Raising a lower bound with T1 and T2 operators, a few at a time: 5 electrons in 6 orbitals of LiS at 1.88 Å, in a state of higher spin

LiS, with its nuclei 1.88 Å apart along z. We keep 5 electrons in 6 localized ROHF/cc-pVDZ orbitals of the doublet, and freeze the other 14. Filled in the mean field: 1 = σ(Li–S), 2 = px(S). Half filled: 3 = py(S). Empty: 4 = py(Li), 5 = px(Li), 6 = σ*(Li–S).

Let a_p and b_p remove an up and a down electron from orbital p, and E_pq = a_p†a_q + b_p†b_q. Then H = Σ h_pq E_pq + ½ Σ (pq|rs) (E_pq E_rs − δ_qr E_ps) is defined by these rounded integrals, with h_pq = h_qp and (pq|rs) = (qp|rs) = (rs|pq). Any others are set to zero. That can drop small repulsion integrals, apart from their mean field, which we add to h. With that and the rounding, this H is only a model of the active space. Energies are in millihartree.
h11 = −2536, h22 = −1932, h33 = −1961, h44 = −930, h55 = −954, h66 = −1084, h16 = 239, h25 = 232, h34 = 183
(11|11) = 549, (11|22) = 443, (11|33) = 452, (11|44) = 222, (11|55) = 229, (11|66) = 283, (22|22) = 431, (22|33) = 392, (22|44) = 199, (22|55) = 216, (22|66) = 257, (33|33) = 449, (33|44) = 209, (33|55) = 205, (33|66) = 259, (44|44) = 210, (44|55) = 189, (44|66) = 186, (55|55) = 210, (55|66) = 188, (66|66) = 208
(12|12) = 87, (13|13) = 88, (14|14) = 7, (15|15) = 9, (16|16) = 31, (23|23) = 24, (24|24) = 3, (25|25) = 28, (26|26) = 14, (34|34) = 21, (35|35) = 3, (36|36) = 13, (45|45) = 11, (46|46) = 21, (56|56) = 21
(11|16) = −79, (11|25) = −64, (11|34) = −53, (22|16) = −53, (22|25) = −67, (22|34) = −48, (33|16) = −57, (33|25) = −59, (33|34) = −60, (44|16) = −2, (44|34) = 4, (55|16) = −4, (55|25) = 2, (66|16) = −16, (66|25) = −15, (66|34) = −12
(12|15) = −19, (12|26) = −2, (12|56) = 24, (13|14) = −15, (13|36) = −4, (13|46) = 24, (14|36) = 7, (14|46) = 2, (15|26) = 7, (16|25) = 22, (16|34) = 19, (23|24) = −4, (23|35) = −6, (23|45) = 5, (24|35) = 3, (24|45) = 2, (25|34) = 19, (26|56) = 9, (36|46) = 8

Here we take a higher spin than the mean field has, and keep the same orbitals and geometry.

E₀ is the lowest energy of this finite-basis H for 5 electrons with total spin 3/2. ⟨H⟩ is linear in the moments γ_pq = ⟨E_pq⟩ and Γ(pq|rs) = ⟨E_pq E_rs⟩ − δ_qr γ_ps, the spin-free one- and two-electron reduced density matrices (RDMs). As H is real, we can take the state to be real, with γ_pq = γ_qp and Γ(pq|rs) = Γ(rs|pq) = Γ(qp|sr). Minimizing ⟨H⟩ over all values of the moments that meet a chosen set of necessary conditions is a semidefinite program, and gives a lower bound (the variational 2-RDM method, or bootstrap).

Our operators are the excitations E_pq, the triplet excitations M_pq = √6 b_p†a_q, the singlet pairs S_pq = b_q a_p + b_p a_q, the triplet pairs T_pq = √6 a_q a_p, the hole pairs S† and T†, and c_p = √2 a_p and c†. The square roots only clear fractions. Averaging a state over all directions of its spin leaves γ and Γ unchanged, so we always do so, for trial states too. Then γ and Γ determine the averages of our operators' products, through ⟨a_p†a_q⟩ = γ_pq/2, ⟨a_p†b_r†b_s a_q⟩ = [2Γ(pq|rs) + Γ(ps|rq)]/6 and ⟨a_p†a_r†a_s a_q⟩ = [Γ(pq|rs) − Γ(ps|rq)]/6, and the same with a and b exchanged.

The N-representability conditions that we impose are:
- Sum rules, two for the number of electrons and one for the total spin: Σ γ_pp = 5, Σ_r Γ(pq|rr) = 4γ_pq and Σ Γ(pq|qp) = −10.
- The square O†O has ⟨O†O⟩ ≥ 0 for every real combination O of the operators in a chosen basis, so that their moment matrix ⟨A†B⟩ is positive semidefinite. It has a block for each type of operator, and the constant 1 counts as type E. Complete blocks give the P (S, T), Q (S†, T†) and G (E, M) conditions.

For a cubic operator O, the three-body terms cancel in the anticommutator {O†, O} = O†O + OO†, which we take as its square. So ⟨{O†, O}⟩ ≥ 0 is one more condition on the same moments (Erdahl). Cubic operators in the basis get blocks of their own, with entries ⟨{A†, B}⟩. The blocks Ec and Ma hold the products E_pq c_r (spin 1/2) and M_pq a_r (spin 3/2), and if complete they give the T2 condition. Sc and Ta hold S_pq c_r (spin 1/2) and T_pq a_r (spin 3/2), and give T1. Not all are independent, as S_pq c_r + S_qr c_p + S_rp c_q = 0. As in the T2′ condition, block Ec can also take linear operators L′ and L″, through ⟨(O + L′)†(O + L′) + (O + L″)(O + L″)†⟩ ≥ 0. We still write this as ⟨{O†, O}⟩, counting L′ and L″ among O's terms and marking them, as in c1′ and c1″.

This H is small enough to diagonalize, so we do that first. To make a trial state, we take the main kets of the exact lowest state, and optimize and round their amplitudes. This trial state, which we don't normalize, gives an upper bound. In its kets, pq creates the singlet pair a_p†b_q† + a_q†b_p†, pp creates a_p†b_p†, and a lone p creates a_p†.
ψ = 1000|11 2 3 5⟩ − 100|11 2 4 5⟩ − 53|16 2 3 5⟩ + 49|22 1 3 6⟩ − 11|66 2 3 5⟩ − 6|33 2 4 5⟩ − 5|55 1 3 6⟩ − 4|22 1 4 6⟩ + 4|23 1 5 6⟩ − 4|46 1 2 5⟩ − 3|44 2 3 5⟩ + 3|66 2 4 5⟩
Its energy is U ≈ −6559.722, and its correlation energy, counted from the determinant of its most occupied natural orbitals, is 1.70. The orbitals hold 1.99, 1.00, 0.99, 0.01, 1.00 and 0.01 electrons. By the gap we mean U minus the lower bound, and by a gain or loss a rise or fall of the lower bound. We also use E₀ to judge our progress and decide when to stop.

We start with every linear and quadratic operator in the basis. The bound is then −6560.702.

At each step we look for single operators or small groups that would rule out the current minimizer, and shortlist them, mainly by cheap estimates that use ψ. We try each candidate by solving again, and keep the one that raises the bound most per operator. Those that we show or work through are picked afterwards: the winner, and a sample that favours large gains and violations. Choices are made before rounding, and ties or very near ties are broken arbitrarily. Gains, losses and computed bounds follow from the rounded gaps, so a very small gain or loss shows as zero. Moments, matrix entries, weights and other diagnostics are each rounded from unrounded values, so they can disagree in the last digits, or show as zero when small. Numbers are computed in floating point unless they are called proved. Proved bounds are rounded outwards, and the windows between them come from the printed numbers, as do percentages. By the minimizer we mean the optimal moments, taken near their analytic centre if they aren't unique.

The dual solution is a certificate: it writes ⟨H⟩ as the bound plus nonnegative terms, such as weighted squares. A term's slack is its value in ψ, so the slacks add up to the gap and show where the bound, or ψ, falls short. In a tight certificate, an operator's square can therefore have a large weight only if the operator nearly annihilates ψ. A certificate's split into squares isn't unique, so squares that we quote in different places can come from different splits. If a square averages to −v at the minimizer, forcing it up to zero should raise the bound by about kv²/2, where k is its stiffness. A new operator often gains more than that, since it allows other squares too. One extra solve gives the stiffness of every square: 1/k = gᵀ(∇²Φ)⁻¹g, where g is the gradient of that average with respect to the independent moments, and Φ = −μ Σ log det is the interior-point solver's barrier, summed over the blocks and scalar inequalities, at the central path's point with μ = gap/200.

Step 1. The gap is 0.980. We try 12 candidates, and show 9.
Terms with most slack, taking at most one from each block: the square of E16 + 0.44 E44 + 0.42 E55 − 0.74 + … with weight 124 has 0.15; the square of M16 + 0.45 M11 − 0.06 M66 − 0.06 M34 + … with weight 61 has 0.15.
add | lowest eigenvector of the enlarged matrix | eigenvalue −v | eigenvector's square in ψ | k | kv²/2 | gain
E21c6, E26c1, E56c1 | 0.7 E26c1 − 0.5 E21c6 − 0.5 E56c1 | −0.0026 | 0.0020 | 15000 | 0.051 | 0.064
E21c6, E26c1, E56c6 | 0.7 E26c1 − 0.7 E21c6 − 0.08 E56c6 | −0.0049 | 0.00037 | 14000 | 0.17 | 0.152
E31c6, E36c1, E46c6 | 0.8 E36c1 − 0.6 E31c6 − 0.08 E46c6 | −0.0052 | 0.00041 | 16000 | 0.22 | 0.179
M11a6, M21a5 | M11a6 − 0.06 M21a5 | −0.0045 | 0.0052 | 6400 | 0.065 | 0.070
M11a6, M21a5, M31a4 | M11a6 − 0.06 M31a4 − 0.06 M21a5 | −0.0058 | 0.0052 | 6700 | 0.11 | 0.099
S11c5, S12c6, S26c1 | 0.7 S26c1 − 0.7 S12c6 − 0.04 S11c5 | −0.0049 | 0.00037 | 11000 | 0.13 | 0.125
S12c6, S26c1, S56c1 | 0.7 S26c1 − 0.6 S56c1 − 0.4 S12c6 | −0.0033 | 0.0018 | 21000 | 0.11 | 0.094
S26c1, S56c1 | 0.7 S26c1 − 0.7 S56c1 | −0.0011 | 0.0027 | 26000 | 0.016 | 0.018
S66c1 | S66c1 | −0.0074 | 0.00035 | 6700 | 0.18 | 0.096
We keep S66c1, which takes three electrons from σ(Li–S) and σ*(Li–S).

Step 2. The gap is 0.884. We try 23 candidates, and show 10.
Slack in each block or other part of the certificate, leaving out any that rounds to zero: E 0.39, M 0.22, S 0.15, S† 0.09, T 0.02, Sc 0.01.
(a) The minimizer has Γ(13|46) = −0.015 (−0.006 in ψ; coefficient 48 in ⟨H⟩, counting every term with this moment) and Γ(16|61) = 0.0049 (0.0031 in ψ; coefficient 31 in ⟨H⟩). For A = M11a6, B = M31a4 and C = M21a5,
⟨{A†, A}⟩ = 3γ11 − 3Γ(11|11) − Γ(11|66) − 2Γ(16|61) = 0.0008
⟨{A†, B}⟩ = −2Γ(13|46) − Γ(16|43) = 0.021, ⟨{B†, B}⟩ = 3γ33 − 2Γ(11|33) + Γ(11|44) − Γ(13|31) − Γ(14|41) − 2Γ(33|44) − Γ(34|43) = 0.38
⟨{A†, C}⟩ = −2Γ(12|56) − Γ(16|52) = 0.088, ⟨{B†, C}⟩ = −2Γ(23|45) − Γ(25|43) = 0.00, ⟨{C†, C}⟩ = 3γ22 − 2Γ(11|22) + Γ(11|55) − Γ(12|21) − Γ(15|51) − 2Γ(22|55) − Γ(25|52) = 1.67
So O = A − 0.1B − 0.05C has ⟨{O†, O}⟩ = −0.0042, against 0.0054 in ψ.
Adding M11a6, M21a5 and M31a4 would give the enlarged matrix the lowest eigenvalue −0.0049, whose eigenvector's square has stiffness 3700, which suggests a gain of 0.044. They gain 0.046, though none of them helps alone.
(b) The minimizer has Γ(11|66) = 0.0057 (0.0080 in ψ). For A = E36c1, B = E31c6 and C = E46c6,
⟨{A†, A}⟩ = 2γ33 − Γ(11|33) + Γ(11|66) + 2Γ(36|63) = 0.002
⟨{A†, B}⟩ = −γ33 − Γ(13|31) + Γ(16|61) − Γ(36|63) = 0.0075, ⟨{B†, B}⟩ = 2γ33 + Γ(11|66) + 2Γ(13|31) − Γ(33|66) = 0.005
⟨{A†, C}⟩ = −Γ(13|46) − Γ(16|43) = 0.006, ⟨{B†, C}⟩ = Γ(13|46) = −0.015, ⟨{C†, C}⟩ = γ44 − Γ(44|66) + Γ(66|66) = 0.18
So O = A − 0.9B − 0.1C has ⟨{O†, O}⟩ = −0.010, against 0.0006 in ψ.
Adding E31c6, E36c1 and E46c6 would give eigenvalue −0.0057 and stiffness 9100, so we expect 0.15. They gain 0.155, though none of them helps alone.
(c) The minimizer has Γ(11|22) = 1.985 (1.994 in ψ) and Γ(22|22) = 0.0017 (0.0047 in ψ). For A = S22c1 and B = S66c1,
⟨{A†, A}⟩ = 8 − 4γ11 − 8γ22 + 4Γ(11|22) + 4Γ(22|22) = −0.001
⟨{A†, B}⟩ = 4Γ(26|26) = −0.0059, ⟨{B†, B}⟩ = 8 − 4γ11 − 8γ66 + 4Γ(11|66) + 4Γ(66|66) = 0
So O = A + 0.9B has ⟨{O†, O}⟩ = −0.012, against 0.010 in ψ.
Adding S22c1 would give eigenvalue −0.0066 and stiffness 870, so we expect 0.019. It gains 0.014.
Gains from other candidates: E21c6, E26c1 and E56c6 → 0.140; E31c6 and E36c1 → 0.084; E62c2 → 0.004; S11c5, S12c6 and S26c1 → 0.145; S12c6, S26c1 and S56c1 → 0.099; S33c1 → 0.005; S34c1 → 0.011.
We keep E31c6, E36c1 and E46c6. Since E46c6 takes an electron from the nearly empty σ*(Li–S), and its adjoint takes an electron from the nearly empty py(Li), both nearly annihilate ψ, and its square averages to only 0.010 there. The new certificate has E46c6 in the square of E36c1 − 0.92 E31c6 − 0.12 E46c6, with weight 25, and its cross terms with E46c6 supply 11 of the coefficient 48 of Γ(13|46) in ⟨H⟩.

Step 3. The gap is 0.729. We try 30 candidates, and show 5.
Terms with most slack: the square of E16 + 0.54 E44 + 0.53 E55 − 1.53 + … with weight 136 has 0.11; the square of M16 + 0.1 M11 − 0.06 M66 − 0.06 M34 + … with weight 102 has 0.06.
Gains from some candidates: E11c1, E62c2 and c6′ → 0.005; E14c6 → 0.022; S11c5, S12c6, S26c1 and S56c1 → 0.112; S22c1 → 0.013; S33c1 → 0.005.
A larger group can help where its members can't. So when progress is slow, we may also add many of a block's operators at once, and repeatedly drop those that the certificate needs least. Of the groups along the way that are small enough for one step (never over 14) and keep over 15% of the gain that the pruning starts with, we take the one that gains most per operator. Blocks that are hardly violated or lack fewer than four operators are left out. A dash means that the operators added gain too little to be worth pruning, or that pruning left no such group. In blocks Ec, Ma and Sc the pruning starts from only 64 of the missing operators.
block | lowest eigenvalue if complete | missing operators | gain from all | group left by pruning | its gain | per operator
Ec | −0.0072 | 225 | 0.550 | E11c6, E12c5, E13c4, E14c3, E15c2, E16c1, E22c1, E33c1, E34c6, E44c1, E55c1, E56c2, E62c2, c1′ | 0.118 | 0.0084
Ma | −0.0042 | 90 | 0.022 | – | – | –
Sc | −0.0079 | 89 | 0.393 | S11c5, S12c6, S26c1 | 0.070 | 0.023
We keep S11c5, S12c6, S26c1 and S56c1.

Step 4. The gap is 0.617. We try 30 candidates, and show 8.
(a) The minimizer has γ66 = 0.0099 (0.0082 in ψ) and Γ(22|22) = 0.0019 (0.0047 in ψ). For A = S22c1 and B = S66c1,
⟨{A†, A}⟩ = 8 − 4γ11 − 8γ22 + 4Γ(11|22) + 4Γ(22|22) = 0.000
⟨{A†, B}⟩ = 4Γ(26|26) = −0.0046, ⟨{B†, B}⟩ = 8 − 4γ11 − 8γ66 + 4Γ(11|66) + 4Γ(66|66) = 0
So O = A + B has ⟨{O†, O}⟩ = −0.0092, against 0.010 in ψ.
Adding S22c1 would give eigenvalue −0.0046 and stiffness 1300, so we expect 0.014. It gains 0.008.
(b) The minimizer has γ66 = 0.0099 (0.0082 in ψ). For A = S33c1 and B = S66c1,
⟨{A†, A}⟩ = 8 − 4γ11 − 8γ33 + 4Γ(11|33) + 4Γ(33|33) = 0.0001
⟨{A†, B}⟩ = 4Γ(36|36) = −0.0014, ⟨{B†, B}⟩ = 8 − 4γ11 − 8γ66 + 4Γ(11|66) + 4Γ(66|66) = 0
So O = A + B has ⟨{O†, O}⟩ = −0.0027, against 0.00033 in ψ.
Adding S33c1 would give eigenvalue −0.0014 and stiffness 1500, so we expect 0.001. It gains 0.002.
(c) The minimizer has Γ(36|63) = −0.0071 (−0.0057 in ψ; coefficient 13 in ⟨H⟩). For A = E36c1, B = E31c6, C = E64c6 and D = E46c6,
⟨{A†, A}⟩ = 2γ33 − Γ(11|33) + Γ(11|66) + 2Γ(36|63) = 0.0048
⟨{A†, B}⟩ = −γ33 − Γ(13|31) + Γ(16|61) − Γ(36|63) = 0.00544, ⟨{B†, B}⟩ = 2γ33 + Γ(11|66) + 2Γ(13|31) − Γ(33|66) = 0.0079
⟨{A†, C}⟩ = −Γ(13|64) = 0.0019, ⟨{B†, C}⟩ = 2Γ(13|64) = −0.0039, ⟨{C†, C}⟩ = 2γ66 + Γ(44|66) + 2Γ(46|64) − Γ(66|66) = 0.018
⟨{A†, D}⟩ = −Γ(13|46) − Γ(16|43) = 0.0022, ⟨{B†, D}⟩ = Γ(13|46) = −0.0115, ⟨{C†, D}⟩ = Γ(46|46) = 0.000, ⟨{D†, D}⟩ = γ44 − Γ(44|66) + Γ(66|66) = 0.12
So O = A − 0.9B − 0.3C − 0.1D has ⟨{O†, O}⟩ = −0.0015, against 0.0015 in ψ.
Adding E64c6 would give eigenvalue −0.00082 and stiffness 66000, so we expect 0.022. It gains 0.028.
Gains from other candidates: E11c6, E22c6 and E62c2 → 0.008; E41c1 → 0.005; S11c4, S13c6 and S36c1 → 0.035; S13c6 and S36c1 → 0.017; S13c6, S36c1 and S66c4 → 0.020.
We keep E64c6, which takes two electrons from py(Li) and σ*(Li–S) and puts one into σ*(Li–S).

Step 5. The gap is 0.589. We try 37 candidates, and show 7.
Slack by part: E 0.27, M 0.07, S 0.08, S† 0.11, T 0.01, Ec 0.02, Sc 0.03.
Gains from some candidates: E46c1 → 0.009; M11a6, M21a5 and M31a4 → 0.001; S11c4, S13c6 and S36c1 → 0.019; S13c6 and S36c1 → 0.007; S22c1 → 0.008; S33c1 → 0.002; S66c5 → 0.001.
We again add many operators at once and prune them. In blocks Ec, Ma and Sc the pruning starts from only 64 of the missing operators.
block | lowest eigenvalue if complete | missing operators | gain from all | group left by pruning | its gain | per operator
Ec | −0.0058 | 224 | 0.422 | E11c1, E12c5, E13c3, E15c2, E22c1, E43c1, E44c1, E44c6, E55c1, E55c6, E56c2, E66c6, c1′, c6″ | 0.106 | 0.0076
Ma | −0.0015 | 90 | 0.004 | – | – | –
Sc | −0.0060 | 85 | 0.253 | S11c3, S11c4, S13c6, S16c4, S33c4, S36c1, S44c3, S66c4 | 0.112 | 0.014
We keep S11c3, S11c4, S13c6, S16c4, S33c4, S36c1, S44c3 and S66c4.

Step 6. The gap is 0.477. We try 36 candidates, and show 10.
Terms with most slack: the square of E16 + 0.48 E44 + 0.47 E55 − 0.76 + … with weight 120 has 0.07; the square of S16c4 + 0.46 S33c4 + 0.08 S13c6 + 0.05 S11c4 + … with weight 46 has 0.043.
(a) The minimizer has γ44 = 0.14 (0.01 in ψ) and Γ(13|41) = 0.081 (0.098 in ψ; coefficient −30 in ⟨H⟩). For A = S13c6, B = S16c4, C = S11c3 and D = S66c3,
⟨{A†, A}⟩ = 4 − 2γ11 − 2γ33 − 2γ66 + 2Γ(11|33) + Γ(11|66) + 2Γ(13|31) + Γ(33|66) = 0.00679
⟨{A†, B}⟩ = γ34 − Γ(11|34) − Γ(13|41) + Γ(36|64) = 0.00188, ⟨{B†, B}⟩ = 4 − 2γ11 − 2γ44 − 2γ66 + Γ(11|44) + 2Γ(11|66) + 2Γ(16|61) + Γ(44|66) = 0.0218
⟨{A†, C}⟩ = 2γ16 − 2Γ(11|16) + 2Γ(13|36) = 0.1195, ⟨{B†, C}⟩ = 2Γ(16|34) = −0.033, ⟨{C†, C}⟩ = 8 − 8γ11 − 4γ33 + 4Γ(11|11) + 4Γ(11|33) = 3.94
⟨{A†, D}⟩ = 2γ16 − 2Γ(13|36) − 2Γ(16|33) − 2Γ(16|66) = −0.1165, ⟨{B†, D}⟩ = 2Γ(16|43) = 0.019, ⟨{C†, D}⟩ = 4Γ(16|16) = −0.12, ⟨{D†, D}⟩ = 8 − 4γ33 − 8γ66 + 4Γ(33|66) + 4Γ(66|66) = 4.00
So O = A − 0.2B − 0.03C + 0.03D has ⟨{O†, O}⟩ = −0.00051, against 0.00051 in ψ.
Adding S66c3 would give eigenvalue −0.00082 and stiffness 17000, so we expect 0.006. It gains 0.010.
(b) The minimizer has γ66 = 0.0090 (0.0082 in ψ). For A = S66c1 and B = S33c1,
⟨{A†, A}⟩ = 8 − 4γ11 − 8γ66 + 4Γ(11|66) + 4Γ(66|66) = 0
⟨{A†, B}⟩ = 4Γ(36|36) = −0.0015, ⟨{B†, B}⟩ = 8 − 4γ11 − 8γ33 + 4Γ(11|33) + 4Γ(33|33) = 0.0004
So O = A + 0.9B has ⟨{O†, O}⟩ = −0.0024, against 0.00031 in ψ.
Adding S33c1 would give eigenvalue −0.0013 and stiffness 2300, so we expect 0.002. It gains 0.004.
(c) The minimizer has Γ(22|22) = 0.0018 (0.0047 in ψ). For A = E62c2,
⟨{A†, A}⟩ = γ66 + Γ(22|22) − Γ(22|66) = −0.00040
So O = A has ⟨{O†, O}⟩ = −0.00040, against 0.0024 in ψ.
Adding E62c2 would give eigenvalue −0.00040 and stiffness 29000, so we expect 0.002. It gains 0.002.
Gains from other candidates: S11c2, S15c6 and S66c2 → 0.013; S14c6 → 0.004; S15c6 and S66c2 → 0.008; S22c1 → 0.006; S22c5 and S55c2 → 0.004; S23c1 → 0.001; S46c1 → 0.004.
We keep S66c3, which takes three electrons from py(S) and σ*(Li–S).

At step 6 we also tried adding many operators at once and pruning them, but got no better small group. With 18 operators added, the bound is −6560.189 and the gap is 0.467. We stop here, after trying two more steps and undoing them, because they gain little per operator. The first one's best candidate, S14c6, would gain only 0.007. Adding many operators at once and pruning them gives no better small group.

To judge what completing one block would gain, we can add up kv²/2 over the negative eigenvectors that it would have at the last minimizer:
block | lowest eigenvalue | Σ kv²/2 | gain
Ec | −0.0043 | 0.67 | 0.323
Ma | 0.0003 | 0 | 0.000
Sc | −0.0055 | 0.17 | 0.131
Ta | 0.0027 | 0 | 0.000
Completing every cubic block would leave a gap of 0.127.

To see which of the first 5 choices still matter, we take each out of the final basis in turn:
operators | gain when added | loss if removed now
S66c1 | 0.096 | 0.105
E31c6, E36c1, E46c6 | 0.155 | 0.000
S11c5, S12c6, S26c1, S56c1 | 0.112 | 0.118
E64c6 | 0.028 | 0.000
S11c3, S11c4, S13c6, S16c4, S33c4, S36c1, S44c3, S66c4 | 0.112 | 0.122

Call an orbital full if it holds over 1.5 electrons in ψ, empty if under 0.5, and otherwise half-full. This is what the bound loses when a whole class of operators is taken out of the basis, leaving aside the constant and any linear operators:
block | takes electrons from | puts them into | operators | loss
Ec | empty, full | half-full | 2 | 0.000
Ec | empty, empty | empty | 2 | 0.000
Sc | full, full, half-full | – | 2 | 0.093
Sc | empty, full, full | – | 1 | 0.063
Sc | empty, full, half-full | – | 5 | 0.203
Sc | empty, empty, full | – | 2 | 0.156
Sc | empty, half-full, half-full | – | 1 | 0.055
Sc | empty, empty, half-full | – | 2 | 0.059
Sc | empty, empty, empty | – | 1 | 0.081

The sum-of-squares certificate for the conditions that we chose, rounded to rational numbers and verified in exact arithmetic, proves E₀ ≥ −6560.190. These are some of its main squares:
weight | operator | slack
133 | M16 − 0.05 M34 − 0.05 M25 − 0.04 M66 + … | 0.035
37 | S16† − 0.78 S33† + 0.16 S22† + 0.15 S34† + … | 0.013
51 | S16c4 + 0.38 S33c4 + 0.09 S13c6 − 0.05 S66c4 + … | 0.040
28 | S13c6 − 0.83 S36c1 + 0.21 S33c4 + 0.05 S11c4 + … | 0.006
20 | S26c1 − 0.96 S12c6 − 0.31 S56c1 − 0.04 S11c5 | 0.010
4.0 | S33c4 + 0.23 S36c1 + 0.1 S44c3 + … | 0.004
To see why S16c4 and S66c4 go together, note that (S16c4)†|16 2 3 5⟩ = −(S66c4)†|11 2 3 5⟩. These kets have amplitudes −53 and 1000 in ψ, so they cancel in the adjoint of S16c4 − 0.053 S66c4. Its square averages to 0.00030 in ψ, against 0.022 for S16c4 alone.
Note that S12c6|22 1 3 6⟩ = −0.5 S11c5|11 2 3 5⟩. These kets have amplitudes 49 and 1000 in ψ, so they cancel in S12c6 + 0.025 S11c5. Its square averages to 0.0048 in ψ, against 0.0072 for S12c6 alone.
Since S36c1 takes an electron from the nearly empty σ*(Li–S), and its adjoint puts an electron into the nearly full σ(Li–S), both nearly annihilate ψ, and its square averages to only 0.0048 there.

With the trial state, we have proved −6560.190 ≤ E₀ ≤ −6559.722, a window of 0.468, or 28% of ψ's correlation energy. Our earlier diagonalization gave E₀ ≈ −6559.729, so the lower bound is off by 0.461 and the upper by 0.007.